Error bounds on the quadrupole moment Θ_xx of triplet HNF⁺

HNF⁺ lies in the yz plane, with z pointing from N to F and H on the +y side. It has N–H = 1.07 Å, N–F = 1.23 Å and ∠HNF = 126°. Ĥ is the Coulomb Hamiltonian of 12 electrons (4 more are frozen) in 9 orbitals: 3a′² 4a′² 5a′² 1a″² 6a′² 7a′¹ 2a″¹ of Hartree–Fock (ROHF) in cc-pVDZ, and the 2 virtual combinations closest to the STO-3G space. Its rounded integrals define a finite-basis problem, not the continuum one. Energies are in mEh, with totals counted from E(ROHF) = −153.963 Eh. The spin-averaged Fock levels are 3a′ −2119 (75% on F), 4a′ −1458 (53% on N), 5a′ −1184 (53% on F), 1a″ −1115 (89% on F), 6a′ −1099 (85% on F), 7a′ −650 (84% on N), 2a″ −572 (90% on N), 8a′ 68 (45% on H) and 9a′ 223 (52% on N). Percentages are uncertified weights of orbitals on atoms and, below, of vectors in excitations i → a of the ROHF determinant (only the largest are listed).

ψ is the lowest of 1722 ³A″ states (in Cs), and A is the quadrupole moment Θ_xx, ½Σq(3x² − r²) over all charges q, about the centre of nuclear charge (in ea₀²). Operators are projected on these states. Atomic orbitals are the valence STO-3G functions, projected on the active orbitals and Löwdin-orthogonalized. Enclose ⟨A⟩ in ψ from the means E, a and standard deviations σ, Δ of Ĥ, A in trial states φ: configuration interaction truncated by excitation rank. A sharp floor under the second level may be used. Bounds are rounded outwards. Widths are taken from the printed bounds; other table entries, intermediate steps and diagnostics use unrounded values.

As an exception, ratios quoted in the text come from the printed numbers. Bounds on sin θ are rounded up, and the worst-case cos θ down.

The one-electron matrix of A has the rounded eigenvalues −0.23, 0.03, 0.23, 0.26, 0.89, 1.12, 1.47, 1.73, 4.59, and the nuclei and frozen electrons add −12.11. Filling the unrounded ones from either end with 7 up spins and 5 down spins gives A₋ = −7.2 ≤ A ≤ A₊ = 8. Shell by shell, ROHF gives −12.109 (nuclei and frozen electrons) + 2×0.355 (3a′) + 2×1.337 (4a′) + 2×1.436 (5a′) − 2×0.024 (1a″) + 2×1.083 (6a′) + 1.441 (7a′) + 0.019 (2a″) ≈ −2.27. The determinant's Δ² = 2×1.09² (4a′ → 8a′) + 2×0.729² (5a′ → 8a′) + 2×0.482² (5a′ → 9a′) + 0.625² (7a′ → 9a′) + 0.484² (7a′ → 8a′) + 2×0.330² (6a′ → 8a′) + … ≈ 2.21², and its σ² = 385² is 9.8% 5a′² → 9a′², 8.6% 4a′ 5a′ → 8a′ 9a′ and 6.3% 5a′ 1a″ → 2a″ 9a′. The second ³A″ level (83% 6a′ → 7a′), rounded down, is β = 221. A verified Cholesky factorization of Ĥ − β plus a rank-one term proves that only ψ lies below it (this step needs the whole matrix, and is not timed below).

Write ψ = φ cos θ + χ sin θ, with χ ⊥ φ. Any admixture of levels above β adds to the spread of φ's energy, so (Temple, Eckart) tan θ ≤ σ/(β − E), which for CISD is 104.5/(221 + 73.5): at worst, sin θ = 0.335 and cos θ = 0.9422. If B ⪰ 0 has mean b in φ, Cauchy–Schwarz gives ⟨B⟩ ≥ ⟨ψ|B|φ⟩²/b ≥ (b cos θ − Δ sin θ)²/b for a positive bracket (Weinhold). Here a = −2.21 and Δ = 2.087. For B = A + 7.2 the bracket is 4.99×0.9422 − 2.087×0.335 = 4.00, so ⟨A⟩ ≥ −7.2 + 4.00²/4.99 ≈ −4.0. For B = 8 − A the bracket is 10.21×0.9422 − 2.087×0.335 = 8.92, so ⟨A⟩ ≤ 8 − 8.92²/10.21 ≈ 0.3.

The same steps for each trial state, with the milliseconds taken to find it, give:
φ | dimension | ms | E | σ | a | Δ | sin θ ≤ | lower | upper
ROHF | 1 | <0.1 | 0.0 | 385 | −2.27 | 2.21 | 0.868 | A₋ | 7.1
CIS | 32 | 0.3 | −5.7 | 378 | −2.27 | 2.21 | 0.858 | A₋ | 6.9
CISD | 250 | 3 | −73.5 | 104 | −2.21 | 2.09 | 0.335 | −4.0 | 0.3
CISDT | 824 | 41 | −75.8 | 60.6 | −2.19 | 2.08 | 0.201 | −3.2 | −0.9
CISDTQ | 1449 | 250 | −76.8 | 12.4 | −2.19 | 2.08 | 0.0415 | −2.38 | −2.00
CISDTQ5 | 1698 | 370 | −76.8 | 2.86 | −2.191 | 2.08 | 0.00960 | −2.232 | −2.150

The ROHF value, −2.2746, is first excluded by CISDTQ5, and that proves that correlation in this space raises ⟨A⟩ by 0.042 to 0.125 ea₀². ⟨A⟩ is negative, as CISDT is the first to prove. The width at CISDTQ5 is 98% of 0.0836, the distance from ROHF's −2.2746 to the uncertified true −2.1910.

Diagonalization (uncertified) gives E₀ = −76.79 and ⟨A⟩ = −2.1910, and locates the slack. For some of the trial states, the table compares the bound on sin θ that an exact E₀ would allow with the true value, and then shows what the error χ is made of and how much it changes ⟨A⟩:
φ | E − E₀ | Eckart's √((E − E₀)/(β − E₀)) | true sin θ | χ | unsigned cosine of χ and (A − a)φ | linear term, sin 2θ ⟨χ, Aφ⟩ | ⟨A⟩ − a
CISD | 3.3 | 0.11 | 0.036 | 66% triples | 0.093 | 0.014 | 0.015
CISDT | 0.95 | 0.057 | 0.017 | 89% quadruples | 0.027 | 0.0019 | 0.0028
CISDTQ | 0.030 | 0.011 | 0.0025 | 90% 5-fold excitations | 0.034 | 0.00036 | 0.00038
CISDTQ5 | 0.0014 | 0.0022 | 0.00050 | 97% 6-fold excitations | 0.0035 | −7.3×10⁻⁶ | −6.0×10⁻⁶

At CISDT, the bound on sin θ is 12 times the truth: it allows for an error only 298 above E₀, while the root-mean-square excitation is 3640. For CISDT, (A − a)φ is 93% singles and χ mainly quadruples, and taking the two as parallel overstates the linear term 37-fold.

With CISDTQ5's sin θ ≤ 0.00960, other observables are bounded too:
observable | range | ROHF | a | Δ | lower | upper
spin population of H, n↑ − n↓ on that atom for the largest S_z | [−1, 1] | 0.046 | 0.023 | 0.518 | 0.013 | 0.034
N–F midpoint density, the density of all electrons halfway between those nuclei (in a₀⁻³) | [0, 0.501] | 0.4891 | 0.4807 | 0.0731 | 0.4792 | 0.4821

Varying N–H, with new orbitals, CISDTQ5 gives:
N–H | β − E | σ | sin θ ≤ | range | a | Δ | lower | upper
0.90 Å | 303 | 2.52 | 0.00832 | [−6.5, 7.5] | −1.753 | 1.83 | −1.784 | −1.722
1.07 Å | 298 | 2.86 | 0.00960 | [−7.2, 8] | −2.191 | 2.08 | −2.232 | −2.150
1.30 Å | 271 | 3.21 | 0.0119 | [−8.4, 8.8] | −2.90 | 2.46 | −2.96 | −2.83
1.40 Å | 241 | 3.28 | 0.0137 | [−9, 9.2] | −3.22 | 2.66 | −3.30 | −3.14
1.70 Å | 152 | 3.09 | 0.0204 | [−10.8, 10.7] | −4.04 | 3.39 | −4.19 | −3.90

So ⟨A⟩ falls at each step from 0.90 Å to 1.70 Å.